Raising a lower bound with T1 and T2 operators, a few at a time: one C–C σ bond and one C–H σ bond of the molecule B=CCC

The molecule C₃H₇B (SMILES B=CCC, with its heavy atoms numbered from the left). Bond lengths in Å: C2–C3 1.51; C3–H8 1.09. We keep 4 electrons in 4 localized RHF/cc-pVDZ orbitals, and freeze the other 26. Filled in the mean field: 1 = σ(C2–C3), 2 = σ(C3–H8). Empty: 3 = σ*(C3–H8), 4 = σ*(C2–C3).

Let a_p and b_p remove an up and a down electron from orbital p, and E_pq = a_p†a_q + b_p†b_q. Then H = Σ h_pq E_pq + ½ Σ (pq|rs) (E_pq E_rs − δ_qr E_ps) is defined by these rounded integrals, with h_pq = h_qp and (pq|rs) = (qp|rs) = (rs|pq). Any others are set to zero. That can drop small repulsion integrals, apart from their mean field, which we add to h. With that and the rounding, this H is only a model of the active space. Energies are in millihartree.
h11 = −2186, h22 = −2124, h33 = −1270, h44 = −1264, h12 = −141, h13 = −48, h14 = 159, h23 = −167, h24 = 59, h34 = 32
(11|11) = 691, (11|22) = 399, (11|33) = 412, (11|44) = 636, (22|22) = 694, (22|33) = 634, (22|44) = 421, (33|33) = 634, (33|44) = 438, (44|44) = 640
(12|12) = 15, (13|13) = 17, (14|14) = 151, (23|23) = 154, (24|24) = 20, (34|34) = 24
(11|12) = 15, (11|13) = 4, (11|14) = 9, (11|23) = 91, (11|24) = −30, (11|34) = −8, (22|12) = 21, (22|13) = 25, (22|14) = −92, (22|23) = −2, (22|24) = −8, (22|34) = −14, (33|12) = 14, (33|13) = 17, (33|14) = −101, (33|23) = 3, (33|24) = −3, (33|34) = −5, (44|12) = 11, (44|13) = 2, (44|14) = −4, (44|23) = 104, (44|24) = −22, (44|34) = −2
(12|13) = 14, (12|14) = −8, (12|23) = 6, (12|24) = −15, (12|34) = −15, (13|14) = −3, (13|23) = −3, (13|24) = −14, (13|34) = −18, (14|23) = −41, (14|24) = −4, (14|34) = −4, (23|24) = −6, (23|34) = 7, (24|34) = 18

E₀ is the lowest energy of this finite-basis H for 4 electrons with total spin 0. ⟨H⟩ is linear in the moments γ_pq = ⟨E_pq⟩ and Γ(pq|rs) = ⟨E_pq E_rs⟩ − δ_qr γ_ps, the spin-free one- and two-electron reduced density matrices (RDMs). As H is real, we can take the state to be real, with γ_pq = γ_qp and Γ(pq|rs) = Γ(rs|pq) = Γ(qp|sr). Minimizing ⟨H⟩ over all values of the moments that meet a chosen set of necessary conditions is a semidefinite program, and gives a lower bound (the variational 2-RDM method, or bootstrap).

Our operators are the excitations E_pq, the triplet excitations M_pq = √6 b_p†a_q, the singlet pairs S_pq = b_q a_p + b_p a_q, the triplet pairs T_pq = √6 a_q a_p, the hole pairs S† and T†, and c_p = √2 a_p and c†. The square roots only clear fractions. Averaging a state over all directions of its spin leaves γ and Γ unchanged, so we always do so, for trial states too. Then γ and Γ determine the averages of our operators' products, through ⟨a_p†a_q⟩ = γ_pq/2, ⟨a_p†b_r†b_s a_q⟩ = [2Γ(pq|rs) + Γ(ps|rq)]/6 and ⟨a_p†a_r†a_s a_q⟩ = [Γ(pq|rs) − Γ(ps|rq)]/6, and the same with a and b exchanged.

The N-representability conditions that we impose are:
- Sum rules, two for the number of electrons and one for the total spin: Σ γ_pp = 4, Σ_r Γ(pq|rr) = 3γ_pq and Σ_r Γ(pr|rq) = 0.
- The square O†O has ⟨O†O⟩ ≥ 0 for every real combination O of the operators in a chosen basis, so that their moment matrix ⟨A†B⟩ is positive semidefinite. It has a block for each type of operator, and the constant 1 counts as type E. Complete blocks give the P (S, T), Q (S†, T†) and G (E, M) conditions.

For a cubic operator O, the three-body terms cancel in the anticommutator {O†, O} = O†O + OO†, which we take as its square. So ⟨{O†, O}⟩ ≥ 0 is one more condition on the same moments (Erdahl). Cubic operators in the basis get blocks of their own, with entries ⟨{A†, B}⟩. The blocks Ec and Ma hold the products E_pq c_r (spin 1/2) and M_pq a_r (spin 3/2), and if complete they give the T2 condition. Sc and Ta hold S_pq c_r (spin 1/2) and T_pq a_r (spin 3/2), and give T1. Not all are independent, as S_pq c_r + S_qr c_p + S_rp c_q = 0.

This H is small enough to diagonalize, so we do that first. To make a trial state, we take the main kets of the exact lowest state, and optimize and round their amplitudes. This trial state, which we don't normalize, gives an upper bound. In its kets, pq creates the singlet pair a_p†b_q† + a_q†b_p†, and pp creates a_p†b_p†.
ψ = 1000|11 22⟩ − 90|11 33⟩ − 80|22 44⟩ − 11|12 34⟩ + 9|14 23⟩ − 8|11 44⟩ + 8|33 44⟩ − 6|12 33⟩ − 6|12 44⟩ − 6|22 33⟩ + 2|11 23⟩ + 2|11 24⟩ + 2|11 34⟩
Its energy is U ≈ −5697.614, and its correlation energy, counted from its first ket, is 29. The orbitals hold 1.99, 1.98, 0.02 and 0.01 electrons. By the gap we mean U minus the lower bound, and by a gain or loss a rise or fall of the lower bound. We also use E₀ to judge our progress and decide when to stop.

We start with every linear and quadratic operator in the basis. The bound is then −5698.473.

At each step we look for single operators or small groups that would rule out the current minimizer, and shortlist them, mainly by cheap estimates that use ψ. We try each candidate by solving again, and keep the one that raises the bound most per operator. Those that we show or work through are picked afterwards: the winner, and a sample that favours large gains and violations. Choices are made before rounding, and ties or very near ties are broken arbitrarily. Gains, losses and computed bounds follow from the rounded gaps, so a very small gain or loss shows as zero. Moments, matrix entries, weights and other diagnostics are each rounded from unrounded values, so they can disagree in the last digits, or show as zero when small. Numbers are computed in floating point unless they are called proved. Proved bounds are rounded outwards, and the windows between them come from the printed numbers, as do percentages. By the minimizer we mean the optimal moments, taken near their analytic centre if they aren't unique.

The dual solution is a certificate: it writes ⟨H⟩ as the bound plus nonnegative terms, such as weighted squares. A term's slack is its value in ψ, so the slacks add up to the gap and show where the bound, or ψ, falls short. In a tight certificate, an operator's square can therefore have a large weight only if the operator nearly annihilates ψ. A certificate's split into squares isn't unique, so squares that we quote in different places can come from different splits. If a square averages to −v at the minimizer, forcing it up to zero should raise the bound by about kv²/2, where k is its stiffness. A new operator often gains more than that, since it allows other squares too. One extra solve gives the stiffness of every square: 1/k = gᵀ(∇²Φ)⁻¹g, where g is the gradient of that average with respect to the independent moments, and Φ = −μ Σ log det is the interior-point solver's barrier, summed over the blocks and scalar inequalities, at the central path's point with μ = gap/200.

Step 1. The gap is 0.859. We try 22 candidates, and show 10.
Slack in each block or other part of the certificate, leaving out any that rounds to zero: E 0.49, M 0.24, S 0.04, S† 0.03, T 0.03, T† 0.03.
Terms with most slack, taking at most one from each block: the square of E22 + 0.98 E33 + 0.34 E12 − 2 + … with weight 352 has 0.36; the square of M22 + 0.91 M33 + 0.32 M23 + 0.14 M11 + … with weight 86 has 0.21.
add | lowest eigenvector of the enlarged matrix | eigenvalue −v | eigenvector's square in ψ | k | kv²/2 | gain
E12c4, E21c4, E34c4 | 0.9 E21c4 − 0.3 E34c4 − 0.1 E12c4 | −0.0028 | 0.00090 | 78000 | 0.31 | 0.230
E21c1, E34c1, E43c1 | 0.9 E34c1 − 0.3 E21c1 − 0.1 E43c1 | −0.0029 | 0.00056 | 97000 | 0.41 | 0.317
E24c1 | E24c1 | −0.00086 | 0.00060 | 120000 | 0.044 | 0.020
E42c3 | E42c3 | −0.00078 | 0.00074 | 130000 | 0.040 | 0.017
M31a4, M32a3, M41a3 | 0.7 M32a3 + 0.6 M31a4 + 0.2 M41a3 | −0.0036 | 0.00034 | 140000 | 0.91 | 0.597
M32a4, M41a4, M42a3 | 0.7 M41a4 + 0.7 M42a3 + 0.2 M32a4 | −0.0036 | 0.00034 | 140000 | 0.91 | 0.602
S24c1 | S24c1 | −0.00088 | 0.00019 | 140000 | 0.054 | 0.022
S24c3 | S24c3 | −0.00095 | 0.000063 | 130000 | 0.059 | 0.023
S33c1, S34c2, S44c1 | 0.7 S34c2 + 0.7 S44c1 − 0.2 S33c1 | −0.0043 | 0.00038 | 40000 | 0.37 | 0.397
S33c2, S34c1, S44c2 | 0.7 S34c1 + 0.7 S33c2 − 0.2 S44c2 | −0.0043 | 0.00039 | 40000 | 0.37 | 0.398
We keep M32a4, M41a4 and M42a3. Since M32a4 takes an electron from the nearly empty σ*(C2–C3), and its adjoint takes an electron from the nearly empty σ*(C3–H8), both nearly annihilate ψ, and its square averages to only 0.086 there. The new certificate has M32a4 in the square of M41a4 + 0.76 M42a3 + 0.22 M32a4, with weight 152, and its cross terms with M32a4 supply −66 of the coefficient −82 of Γ(14|32) in ⟨H⟩.

Step 2. The gap is 0.257. We try 29 candidates, and show 9.
Slack by part: E 0.154, M 0.012, S 0.013, S† 0.012, T 0.019, T† 0.019, Ma 0.028.
Terms with most slack: the square of E33 + E22 − 0.9 E23 − 2 + … with weight 167 has 0.09; the square of M41a4 + 0.82 M42a3 + 0.22 M32a4 with weight 141 has 0.024.
The minimizer has Γ(12|34) = 0.0116 (0.0103 in ψ; coefficient −30 in ⟨H⟩, counting every term with this moment). For A = M41a4, B = M11a3 and C = M32a4,
⟨{A†, A}⟩ = 3γ44 − Γ(11|44) − 2Γ(14|41) − 3Γ(44|44) = 0.00217
⟨{A†, B}⟩ = −Γ(13|44) − 2Γ(14|43) = −0.00088, ⟨{B†, B}⟩ = 3γ11 − 3Γ(11|11) − Γ(11|33) − 2Γ(13|31) = 0.0051
⟨{A†, C}⟩ = −2Γ(12|34) − Γ(14|32) = −0.01358, ⟨{B†, C}⟩ = 0, ⟨{C†, C}⟩ = 3γ33 − 2Γ(22|33) + Γ(22|44) − Γ(23|32) − Γ(24|42) − 2Γ(33|44) − Γ(34|43) = 0.0847
So O = A + 0.2B + 0.16C has ⟨{O†, O}⟩ = −0.00016, against 0.00028 in ψ.
Adding M11a3 would give the enlarged matrix the lowest eigenvalue −0.00019, whose eigenvector's square has stiffness 140000, which suggests a gain of 0.003. It gains 0.009.
Other candidates:
add | eigenvector | −v | in ψ | k | kv²/2 | gain
M11a3, M21a4 | 0.9 M21a4 + 0.4 M11a3 + 0.06 M41a4 − 0.03 M32a4 + … | −0.0012 | 0.00024 | 33000 | 0.024 | 0.048
M21a2 | 0.6 M42a3 − 0.6 M21a2 − 0.5 M41a4 − 0.09 M32a4 | −0.00089 | 0.00030 | 32000 | 0.013 | 0.014
M31a3 | 0.8 M31a3 + 0.5 M42a3 − 0.3 M41a4 − 0.2 M32a4 | −0.0016 | 0.00043 | 13000 | 0.017 | 0.014
M32a3, M41a3, M42a4 | 0.7 M32a3 − 0.6 M42a4 + 0.3 M41a3 − 0.03 M42a3 + … | −0.0016 | 0.00019 | 14000 | 0.018 | 0.042
M33a4 | 0.7 M41a4 + 0.5 M42a3 + 0.4 M33a4 + 0.2 M32a4 | −0.00013 | 0.00024 | 62000 | 0.001 | 0.001
M41a2 | 0.8 M41a4 + 0.6 M42a3 + 0.2 M32a4 − 0.008 M41a2 | −0.00040 | 0.00034 | 130000 | 0.010 | 0.029
S12c4, S22c3 | 0.9 S22c3 − 0.4 S12c4 | −0.0011 | 0.00020 | 47000 | 0.028 | 0.014
S13c4 | S13c4 | −0.00033 | 0.000024 | 29000 | 0.002 | 0.002
We keep M41a2, which takes two electrons from σ(C2–C3) and σ(C3–H8) and puts one into σ*(C2–C3).

Step 3. The gap is 0.228. We try 28 candidates.
As a check, we then solve for each operator not yet in block Ma, with these gains: M11a2 → 0.003; M11a3 → 0.000; M11a4 → 0.003; M12a3 → 0.003; M12a4 → 0.003; M13a4 → 0.023; M21a2 → 0.013; M21a3 → 0.000; M21a4 → 0.014; M22a3 → 0.002; M22a4 → 0.001; M23a4 → 0.004; M31a2 → 0.000; M31a3 → 0.013; M31a4 → 0.000; M32a3 → 0.002; M33a4 → 0.002; M41a3 → 0.002; M42a4 → 0.002; M43a4 → 0.001.
And for each not yet in block Sc: S11c2 → 0.000; S11c3 → 0.000; S11c4 → 0.000; S12c3 → 0.000; S12c4 → 0.000; S13c2 → 0.004; S13c4 → 0.007; S14c2 → 0.000; S14c3 → 0.000; S22c1 → 0.000; S22c3 → 0.002; S22c4 → 0.000; S23c1 → 0.000; S23c4 → 0.000; S24c1 → 0.000; S24c3 → 0.000; S33c1 → 0.000; S33c2 → 0.000; S33c4 → 0.000; S34c1 → 0.000; S34c2 → 0.000; S44c1 → 0.000; S44c2 → 0.000; S44c3 → 0.000.
The best of these is also the best of our candidates. We keep M13a4, which takes two electrons from σ*(C3–H8) and σ*(C2–C3) and puts one into σ(C2–C3). The new certificate has M13a4 in the square of M42a3 + 0.37 M41a4 + 0.13 M32a4 − 0.005 M13a4 + …, with weight 131, and its cross terms with M13a4 supply −3.9 of the coefficient −8 of Γ(14|24) in ⟨H⟩.

Step 4. The gap is 0.205. We try 23 candidates, and show 9.
The minimizer has γ33 = 0.01771 (0.01748 in ψ) and Γ(13|42) = 0.00020 (−0.00003 in ψ; coefficient −28 in ⟨H⟩). For A = S22c3, B = S14c2 and C = S24c1,
⟨{A†, A}⟩ = 8 − 8γ22 − 4γ33 + 4Γ(22|22) + 4Γ(22|33) = 0.0000
⟨{A†, B}⟩ = −2Γ(12|43) − 2Γ(13|42) = −0.0027, ⟨{B†, B}⟩ = 4 − 2γ11 − 2γ22 − 2γ44 + Γ(11|22) + 2Γ(11|44) + 2Γ(14|41) + Γ(22|44) = 0.0035
⟨{A†, C}⟩ = 2Γ(13|42) = 0.0004, ⟨{B†, C}⟩ = −2 + γ11 + γ22 + γ44 − Γ(11|44) + Γ(12|21) − Γ(14|41) − Γ(22|44) − Γ(24|42) = 0.0006, ⟨{C†, C}⟩ = 4 − 2γ11 − 2γ22 − 2γ44 + Γ(11|22) + Γ(11|44) + 2Γ(22|44) + 2Γ(24|42) = 0.001
So O = A + 0.6B − 0.3C has ⟨{O†, O}⟩ = −0.0023, against 0.00013 in ψ.
Adding S14c2, S22c3 and S24c1 would give eigenvalue −0.0016 and stiffness 15000, so we expect 0.019. They gain 0.021, though none of them helps alone.
Other candidates:
add | eigenvector | −v | in ψ | k | kv²/2 | gain
M21a2 | 0.7 M42a3 − 0.7 M21a2 − 0.2 M41a4 − 0.03 M32a4 + … | −0.00090 | 0.00017 | 31000 | 0.013 | 0.012
M21a4, M43a4 | 0.8 M21a4 + 0.6 M43a4 − 0.2 M42a3 + 0.2 M41a4 + … | −0.0013 | 0.00005 | 25000 | 0.021 | 0.023
M31a3 | 0.7 M31a3 + 0.7 M42a3 − 0.2 M32a4 − 0.1 M41a4 + … | −0.0011 | 0.00032 | 20000 | 0.012 | 0.012
M32a3 | 0.8 M42a3 + 0.6 M32a3 − 0.3 M41a4 + … | −0.00052 | 0.000051 | 47000 | 0.006 | 0.017
M33a4 | 0.7 M41a4 + 0.5 M33a4 + 0.5 M42a3 + 0.1 M32a4 + … | −0.00025 | 0.00032 | 35000 | 0.001 | 0.002
M41a3 | 0.9 M42a3 − 0.4 M41a4 − 0.09 M41a3 + … | −0.00040 | 0.00010 | 520000 | 0.042 | 0.038
S12c4, S22c3 | 0.9 S22c3 − 0.4 S12c4 | −0.00081 | 0.00019 | 60000 | 0.020 | 0.020
S13c4 | S13c4 | −0.00044 | 0.000024 | 42000 | 0.004 | 0.004
We keep M41a3, which takes two electrons from σ(C2–C3) and σ*(C3–H8) and puts one into σ*(C2–C3). Since M41a3 takes an electron from the nearly empty σ*(C3–H8), and its adjoint puts an electron into the nearly full σ(C2–C3), both nearly annihilate ψ, and its square averages to only 0.086 there. The new certificate has M41a3 in the square of M42a3 − 0.38 M41a4 − 0.08 M41a3 + 0.03 M32a4 + …, with weight 136.

Step 5. The gap is 0.167. We try 25 candidates, and show 10.
Terms with most slack: the square of E23 + 0.85 E14 − 0.54 E33 + 1.07 + … with weight 250 has 0.060; the square of S44 + 0.81 S23 + 0.78 S34 − 0.75 S14 + … with weight 12 has 0.016; the square of T23 − 0.7 T14 − 0.12 T13 + 0.09 T24 + … with weight 46 has 0.013.
(a) The minimizer has Γ(12|43) = 0.0013 (0.0008 in ψ; coefficient −30 in ⟨H⟩) and Γ(13|42) = 0.0004 (0.0000 in ψ; coefficient −28 in ⟨H⟩). For A = S22c3 and B = S14c2,
⟨{A†, A}⟩ = 8 − 8γ22 − 4γ33 + 4Γ(22|22) + 4Γ(22|33) = 0.0004
⟨{A†, B}⟩ = −2Γ(12|43) − 2Γ(13|42) = −0.0033, ⟨{B†, B}⟩ = 4 − 2γ11 − 2γ22 − 2γ44 + Γ(11|22) + 2Γ(11|44) + 2Γ(14|41) + Γ(22|44) = 0.0035
So O = A + 0.6B has ⟨{O†, O}⟩ = −0.0023, against 0.00020 in ψ.
Adding S14c2 and S22c3 would give eigenvalue −0.0017 and stiffness 27000, so we expect 0.039. They gain 0.023, though neither helps alone.
(b) The minimizer has Γ(13|42) = 0.0004 (0.0000 in ψ; coefficient −28 in ⟨H⟩) and Γ(33|44) = 0.0021 (0.0014 in ψ). For A = M21a2 and B = M42a3,
⟨{A†, A}⟩ = 3γ22 − Γ(11|22) − 2Γ(12|21) − 3Γ(22|22) = 0.0011
⟨{A†, B}⟩ = Γ(12|43) + 2Γ(13|42) = 0.0020, ⟨{B†, B}⟩ = 3γ44 + Γ(22|33) − 2Γ(22|44) − Γ(23|32) − Γ(24|42) − 2Γ(33|44) − Γ(34|43) = 0.0010
So O = A − B has ⟨{O†, O}⟩ = −0.0019, against 0.00053 in ψ.
Adding M21a2 would give eigenvalue −0.0012 and stiffness 51000, so we expect 0.037. It gains 0.023.
Gains from other candidates: M11a2 → 0.016; M12a3 → 0.017; M21a4 → 0.017; M22a3 → 0.013; M31a3 → 0.023; M31a4 → 0.006; M32a3 → 0.016; M42a4 → 0.005.
We keep M21a2, which takes two electrons from σ(C2–C3) and σ(C3–H8) and puts one into σ(C3–H8). The new certificate has M21a2 in the square of M21a2 + 0.6 M41a4 − 0.34 M42a3 + 0.15 M32a4 + …, with weight 43, and its cross terms with M21a2 supply −29 of the coefficient −30 of Γ(12|43) in ⟨H⟩.

Step 6. The gap is 0.144. We try 23 candidates, and show 10.
(a) The minimizer has γ14 = −0.0006 (0.0001 in ψ; coefficient 318 in ⟨H⟩) and Γ(14|33) = 0.0006 (0.0001 in ψ; coefficient −202 in ⟨H⟩). For A = M21a2, B = M42a3, C = M12a3 and D = M32a4,
⟨{A†, A}⟩ = 3γ22 − Γ(11|22) − 2Γ(12|21) − 3Γ(22|22) = 0.00088
⟨{A†, B}⟩ = Γ(12|43) + 2Γ(13|42) = 0.00075, ⟨{B†, B}⟩ = 3γ44 + Γ(22|33) − 2Γ(22|44) − Γ(23|32) − Γ(24|42) − 2Γ(33|44) − Γ(34|43) = 0.00111
⟨{A†, C}⟩ = 3Γ(12|13) = −0.00017, ⟨{B†, C}⟩ = 3γ14 − Γ(12|24) − Γ(13|34) − 2Γ(14|22) − 2Γ(14|33) = −0.00039, ⟨{C†, C}⟩ = 3γ11 − 2Γ(11|22) − 2Γ(11|33) − Γ(12|21) − Γ(13|31) + Γ(22|33) − Γ(23|32) = 0.00095
⟨{A†, D}⟩ = Γ(12|34) + 2Γ(14|32) = −0.00858, ⟨{B†, D}⟩ = −3Γ(34|34) = −0.00787, ⟨{C†, D}⟩ = −3Γ(13|43) = −0.00072, ⟨{D†, D}⟩ = 3γ33 − 2Γ(22|33) + Γ(22|44) − Γ(23|32) − Γ(24|42) − 2Γ(33|44) − Γ(34|43) = 0.0854
So O = A + 0.5B + 0.4C + 0.15D has ⟨{O†, O}⟩ = −0.00015, against 0.00028 in ψ.
Adding M12a3 would give eigenvalue −0.00024 and stiffness 130000, so we expect 0.004. It gains 0.018.
(b) The minimizer has Γ(11|33) = 0.0328 (0.0332 in ψ) and Γ(33|44) = 0.0018 (0.0014 in ψ). For A = M33a4 and B = M11a4,
⟨{A†, A}⟩ = 3γ33 − 3Γ(33|33) − Γ(33|44) − 2Γ(34|43) = 0.0004
⟨{A†, B}⟩ = −Γ(11|33) − 2Γ(13|31) = 0.0017, ⟨{B†, B}⟩ = 3γ11 − 3Γ(11|11) − Γ(11|44) − 2Γ(14|41) = 0.0018
So O = A − 0.7B has ⟨{O†, O}⟩ = −0.0011, against 0.00025 in ψ.
Adding M11a4 and M33a4 would give eigenvalue −0.0013 and stiffness 21000, so we expect 0.018. They gain 0.034, and separately they gain 0.014 and 0.007.
(c) The minimizer has Γ(11|33) = 0.0328 (0.0332 in ψ) and γ44 = 0.01441 (0.01419 in ψ). For A = S13c4,
⟨{A†, A}⟩ = 4 − 2γ11 − 2γ33 − 2γ44 + 2Γ(11|33) + Γ(11|44) + 2Γ(13|31) + Γ(33|44) = −0.00064
So O = A has ⟨{O†, O}⟩ = −0.00064, against 0.000024 in ψ.
Adding S13c4 would give eigenvalue −0.00064 and stiffness 33000, so we expect 0.007. It gains 0.007.
Gains from other candidates: M11a2 → 0.015; M11a4 → 0.014; M12a4 → 0.002; M21a4 → 0.008; M22a3 → 0.007; M42a4 → 0.006; M43a4 → 0.005.
We keep M12a3, which takes two electrons from σ(C3–H8) and σ*(C3–H8) and puts one into σ(C2–C3). The new certificate has M12a3 in the square of M42a3 + 0.29 M41a4 + 0.16 M12a3 + 0.13 M32a4 + …, with weight 240, and its cross terms with M12a3 supply −150 of the coefficient −184 of Γ(14|22) in ⟨H⟩.

Step 7. The gap is 0.126. We try 22 candidates, and show 8.
(a) The minimizer has Γ(11|33) = 0.0328 (0.0332 in ψ). For A = S13c4,
⟨{A†, A}⟩ = 4 − 2γ11 − 2γ33 − 2γ44 + 2Γ(11|33) + Γ(11|44) + 2Γ(13|31) + Γ(33|44) = −0.00054
So O = A has ⟨{O†, O}⟩ = −0.00054, against 0.000024 in ψ.
Adding S13c4 would give eigenvalue −0.00054 and stiffness 38000, so we expect 0.006. It gains 0.007.
(b) For A = M11a2 and B = M41a3,
⟨{A†, A}⟩ = 3γ11 − 3Γ(11|11) − Γ(11|22) − 2Γ(12|21) = 0.00038
⟨{A†, B}⟩ = −Γ(12|34) − 2Γ(14|32) = 0.0087, ⟨{B†, B}⟩ = 3γ44 + Γ(11|33) − 2Γ(11|44) − Γ(13|31) − Γ(14|41) − 2Γ(33|44) − Γ(34|43) = 0.085
So O = A − 0.1B has ⟨{O†, O}⟩ = −0.00051, against 0.000010 in ψ.
Adding M11a2 would give eigenvalue −0.00055 and stiffness 42000, so we expect 0.006. It gains 0.017.
Gains from other candidates: M21a3 → 0.005; M21a4 → 0.005; M22a4 → 0.001; M23a4 → 0.010; M31a2 → 0.004; M32a3 → 0.009.
We keep M11a2, which takes two electrons from σ(C2–C3) and σ(C3–H8) and puts one into σ(C2–C3). The new certificate has M11a2 in the square of M11a2 + 0.54 M41a4 + 0.45 M21a2 + 0.11 M32a4 + …, with weight 74.

Step 8. The gap is 0.109. We try 22 candidates, and show 6.
Terms with most slack: the square of E23 − 0.25 E22 − 0.25 E33 + 0.5 + … with weight 377 has 0.042; the square of M42a3 − 0.47 M41a4 + 0.17 M12a3 − 0.1 M21a2 + … with weight 209 has 0.012.
The minimizer has Γ(22|24) = 0.0034 (0.0039 in ψ; coefficient −16 in ⟨H⟩) and Γ(24|33) = −0.00024 (0.00001 in ψ; coefficient −6 in ⟨H⟩). For A = M42a3, B = M43a4, C = M22a3 and D = M32a4,
⟨{A†, A}⟩ = 3γ44 + Γ(22|33) − 2Γ(22|44) − Γ(23|32) − Γ(24|42) − 2Γ(33|44) − Γ(34|43) = 0.00124
⟨{A†, B}⟩ = Γ(23|34) − Γ(24|33) + 3Γ(24|44) = 0.00021, ⟨{B†, B}⟩ = 3γ44 − Γ(33|44) − 2Γ(34|43) − 3Γ(44|44) = 0.00092
⟨{A†, C}⟩ = 3γ24 − 3Γ(22|24) − Γ(23|34) − 2Γ(24|33) = 0.00049, ⟨{B†, C}⟩ = Γ(22|44) + 2Γ(24|42) = −0.00111, ⟨{C†, C}⟩ = 3γ22 − 3Γ(22|22) − Γ(22|33) − 2Γ(23|32) = 0.0018
⟨{A†, D}⟩ = −3Γ(34|34) = −0.0084, ⟨{B†, D}⟩ = −3Γ(23|43) = 0.0013, ⟨{C†, D}⟩ = −3Γ(23|43) = 0.0013, ⟨{D†, D}⟩ = 3γ33 − 2Γ(22|33) + Γ(22|44) − Γ(23|32) − Γ(24|42) − 2Γ(33|44) − Γ(34|43) = 0.086
So O = A − B − 0.8C + 0.1D has ⟨{O†, O}⟩ = −0.0010, against 0.00068 in ψ.
Adding M22a3 and M43a4 would give eigenvalue −0.00065 and stiffness 18000, so we expect 0.004. They gain 0.007, and separately they gain 0.006 and 0.003.
Other candidates:
add | eigenvector | −v | in ψ | k | kv²/2 | gain
M11a4 | 0.5 M11a2 − 0.5 M41a4 − 0.4 M12a3 + 0.4 M11a4 + … | −0.00015 | 0.000071 | 150000 | 0.002 | 0.010
M21a3 | 0.6 M12a3 − 0.6 M11a2 + 0.5 M42a3 + 0.07 M21a3 + … | −0.00017 | 0.000040 | 300000 | 0.004 | 0.010
M22a4 | 0.8 M11a2 − 0.5 M12a3 − 0.3 M42a3 − 0.2 M22a4 + … | −0.000073 | 0.000039 | 130000 | <0.001 | 0.001
M23a4 | 0.9 M42a3 − 0.3 M41a4 + 0.2 M11a2 + 0.006 M23a4 + … | −0.000089 | 0.000045 | 1200000 | 0.005 | 0.011
S13c4, S24c1 | 0.8 S13c4 − 0.6 S24c1 | −0.00011 | 0.00010 | 430000 | 0.003 | 0.003
We keep M23a4, which takes two electrons from σ*(C3–H8) and σ*(C2–C3) and puts one into σ(C3–H8).

Step 9. The gap is 0.098. We try 22 candidates, and show 9.
Slack by part: E 0.069, M 0.005, S 0.007, S† 0.007, Ma 0.010.
(a) The minimizer has Γ(13|22) = −0.0030 (0.0000 in ψ; coefficient 50 in ⟨H⟩) and Γ(12|23) = 0.0013 (−0.0002 in ψ; coefficient 12 in ⟨H⟩). For A = M11a2, B = M12a3, C = M11a4 and D = M41a3,
⟨{A†, A}⟩ = 3γ11 − 3Γ(11|11) − Γ(11|22) − 2Γ(12|21) = 0.000944
⟨{A†, B}⟩ = 3Γ(11|13) + Γ(12|23) − Γ(13|22) = −0.000142, ⟨{B†, B}⟩ = 3γ11 − 2Γ(11|22) − 2Γ(11|33) − Γ(12|21) − Γ(13|31) + Γ(22|33) − Γ(23|32) = 0.00079
⟨{A†, C}⟩ = −Γ(11|24) − 2Γ(12|41) = −0.000240, ⟨{B†, C}⟩ = Γ(12|43) − Γ(13|42) = 0.00089, ⟨{C†, C}⟩ = 3γ11 − 3Γ(11|11) − Γ(11|44) − 2Γ(14|41) = 0.00184
⟨{A†, D}⟩ = −Γ(12|34) − 2Γ(14|32) = 0.00896, ⟨{B†, D}⟩ = −3Γ(12|14) = −0.00157, ⟨{C†, D}⟩ = −3Γ(14|34) = −0.00044, ⟨{D†, D}⟩ = 3γ44 + Γ(11|33) − 2Γ(11|44) − Γ(13|31) − Γ(14|41) − 2Γ(33|44) − Γ(34|43) = 0.0859
So O = A − 0.3B + 0.2C − 0.11D has ⟨{O†, O}⟩ = −0.000045, against 0.000046 in ψ.
Adding M11a4 would give eigenvalue −0.00014 and stiffness 150000, so we expect 0.001. It gains 0.009.
(b) The minimizer has Γ(23|44) = −0.0007 (0.0000 in ψ; coefficient 208 in ⟨H⟩). For A = S13c4 and B = S24c1,
⟨{A†, A}⟩ = 4 − 2γ11 − 2γ33 − 2γ44 + 2Γ(11|33) + Γ(11|44) + 2Γ(13|31) + Γ(33|44) = 0.00007
⟨{A†, B}⟩ = γ23 − Γ(11|23) − Γ(12|31) − Γ(23|44) − Γ(24|43) = 0.00021, ⟨{B†, B}⟩ = 4 − 2γ11 − 2γ22 − 2γ44 + Γ(11|22) + Γ(11|44) + 2Γ(22|44) + 2Γ(24|42) = 0.00017
So O = A − 0.8B has ⟨{O†, O}⟩ = −0.00016, against 0.00017 in ψ.
Adding S13c4 and S24c1 would give eigenvalue −0.000092 and stiffness 450000, so we expect 0.002. They gain 0.002, though neither helps alone.
Gains from other candidates: M12a4 → 0.002; M21a3 → 0.009; M21a4 → 0.005; M22a3, M32a3 and M43a4 → 0.025; M31a4 → 0.009; M32a3 → 0.005; M43a4 → 0.003.
We keep M11a4, which takes two electrons from σ(C2–C3) and σ*(C2–C3) and puts one into σ(C2–C3).

Step 10. The gap is 0.089. We try 22 candidates, and show 11.
(a) The minimizer has Γ(23|44) = −0.0008 (0.0000 in ψ; coefficient 208 in ⟨H⟩). For A = S24c1, B = S34c1 and C = S44c2,
⟨{A†, A}⟩ = 4 − 2γ11 − 2γ22 − 2γ44 + Γ(11|22) + Γ(11|44) + 2Γ(22|44) + 2Γ(24|42) = 0.00017
⟨{A†, B}⟩ = −2γ23 + Γ(11|23) + 2Γ(23|44) + 2Γ(24|43) = −0.00042, ⟨{B†, B}⟩ = 4 − 2γ11 − 2γ33 − 2γ44 + Γ(11|33) + Γ(11|44) + 2Γ(33|44) + 2Γ(34|43) = 0.00368
⟨{A†, C}⟩ = 2γ14 + 2Γ(12|24) − 2Γ(14|44) = 0.0004, ⟨{B†, C}⟩ = 2Γ(12|34) = 0.0202, ⟨{C†, C}⟩ = 8 − 4γ22 − 8γ44 + 4Γ(22|44) + 4Γ(44|44) = 0.115
So O = A + B − 0.2C has ⟨{O†, O}⟩ = −0.00063, against 0.00044 in ψ.
Adding S24c1, S34c1 and S44c2 would give eigenvalue −0.00033 and stiffness 63000, so we expect 0.003. They gain 0.003, though none of them helps alone.
(b) The minimizer has Γ(23|44) = −0.0008 (0.0000 in ψ; coefficient 208 in ⟨H⟩) and Γ(22|23) = 0.00423 (0.00394 in ψ; coefficient −4 in ⟨H⟩). For A = M32a3, B = M43a4, C = M22a3 and D = M41a3,
⟨{A†, A}⟩ = 3γ33 − Γ(22|33) − 2Γ(23|32) − 3Γ(33|33) = 0.00145
⟨{A†, B}⟩ = Γ(23|44) + 2Γ(24|43) = −0.00032, ⟨{B†, B}⟩ = 3γ44 − Γ(33|44) − 2Γ(34|43) − 3Γ(44|44) = 0.00091
⟨{A†, C}⟩ = 3γ23 − 3Γ(22|23) − 3Γ(23|33) = −0.00027, ⟨{B†, C}⟩ = Γ(22|44) + 2Γ(24|42) = −0.00111, ⟨{C†, C}⟩ = 3γ22 − 3Γ(22|22) − Γ(22|33) − 2Γ(23|32) = 0.0018
⟨{A†, D}⟩ = −2Γ(12|34) − Γ(14|32) = −0.0107, ⟨{B†, D}⟩ = Γ(13|34) − Γ(14|33) + 3Γ(14|44) = −0.0006, ⟨{C†, D}⟩ = −2Γ(12|24) − Γ(14|22) = 0.0001, ⟨{D†, D}⟩ = 3γ44 + Γ(11|33) − 2Γ(11|44) − Γ(13|31) − Γ(14|41) − 2Γ(33|44) − Γ(34|43) = 0.086
So O = A + 0.8B + 0.5C + 0.1D has ⟨{O†, O}⟩ = −0.00055, against 0.00038 in ψ.
Adding M22a3, M32a3 and M43a4 would give eigenvalue −0.00081 and stiffness 27000, so we expect 0.009. They gain 0.027, and separately they gain 0.003, 0.005 and 0.006.
Gains from other candidates: M11a3 → 0.001; M21a3 → 0.006; M21a4 → 0.004; M22a3 → 0.003; M22a3, M42a4 and M43a4 → 0.027; M22a4 → 0.002; M32a3 → 0.005; M33a4 → 0.002; M43a4 → 0.006.
We keep M22a3, M32a3 and M43a4. The new certificate has M22a3 in the square of M41a4 + 0.89 M11a2 + 0.39 M43a4 + 0.22 M22a3 + …, with weight 109, and its cross terms with M22a3 supply 43 of the coefficient 182 of Γ(11|23) in ⟨H⟩.

With 14 operators added, the bound is −5697.676 and the gap is 0.062. We stop here, because little is left to gain in this way.

To judge what completing one block would gain, we can add up kv²/2 over the negative eigenvectors that it would have at the last minimizer:
block | lowest eigenvalue | Σ kv²/2 | gain
Ec | −0.00073 | 0.076 | 0.044
Ma | −0.00050 | 0.019 | 0.020
Sc | −0.00054 | 0.017 | 0.020
Ta | 0 | 0 | 0.000
Completing every cubic block would leave a gap of 0.018.

To see which of the first 9 choices still matter, we take each out of the final basis in turn:
operators | gain when added | loss if removed now
M32a4, M41a4, M42a3 | 0.602 | 0.229
M41a2 | 0.029 | 0.016
M13a4 | 0.023 | 0.035
M41a3 | 0.038 | 0.025
M21a2 | 0.023 | 0.008
M12a3 | 0.018 | 0.012
M11a2 | 0.017 | 0.017
M23a4 | 0.011 | 0.012
M11a4 | 0.009 | 0.011

The sum-of-squares certificate for the conditions that we chose, rounded to rational numbers and verified in exact arithmetic, proves E₀ ≥ −5697.676. These are some of its main squares:
weight | operator | slack
310 | E23 − 0.37 E14 − 0.12 E24 + 0.1 E32 + … | 0.030
198 | S44 + 0.2 S34 + 0.14 S33 + 0.08 S11 + … | 0.003
171 | S33 + 0.12 S34 + 0.09 S22 + 0.03 S14 + … | 0.003
288 | M11a2 − 0.56 M32a3 + 0.55 M21a2 + 0.42 M41a4 + … | 0.004
192 | M42a3 + 0.14 M12a3 − 0.1 M11a4 + 0.08 M41a4 + … | 0.004
162 | M41a4 + 0.5 M32a3 + 0.24 M12a3 − 0.14 M11a4 + … | 0.003
To see why E23 and E32 go together, note that E23|11 33⟩ = E32|11 22⟩. These kets have amplitudes −90 and 1000 in ψ, so they cancel in E23 + 0.09 E32. Its square averages to 0.0018 in ψ, against 0.018 for E23 alone.
Note that S44|22 44⟩ = S11|11 22⟩. These kets have amplitudes −80 and 1000 in ψ, so they cancel in S44 + 0.08 S11. Its square averages to 0.00054 in ψ, against 0.026 for S44 alone.
Note that S33|11 33⟩ = S22|11 22⟩. These kets have amplitudes −90 and 1000 in ψ, so they cancel in S33 + 0.09 S22. Its square averages to 0.00043 in ψ, against 0.033 for S33 alone.

With the trial state, we have proved −5697.676 ≤ E₀ ≤ −5697.613, a window of 0.063, or 0.22% of ψ's correlation energy. Our earlier diagonalization gave E₀ ≈ −5697.631, so the lower bound is off by 0.045 and the upper by 0.018.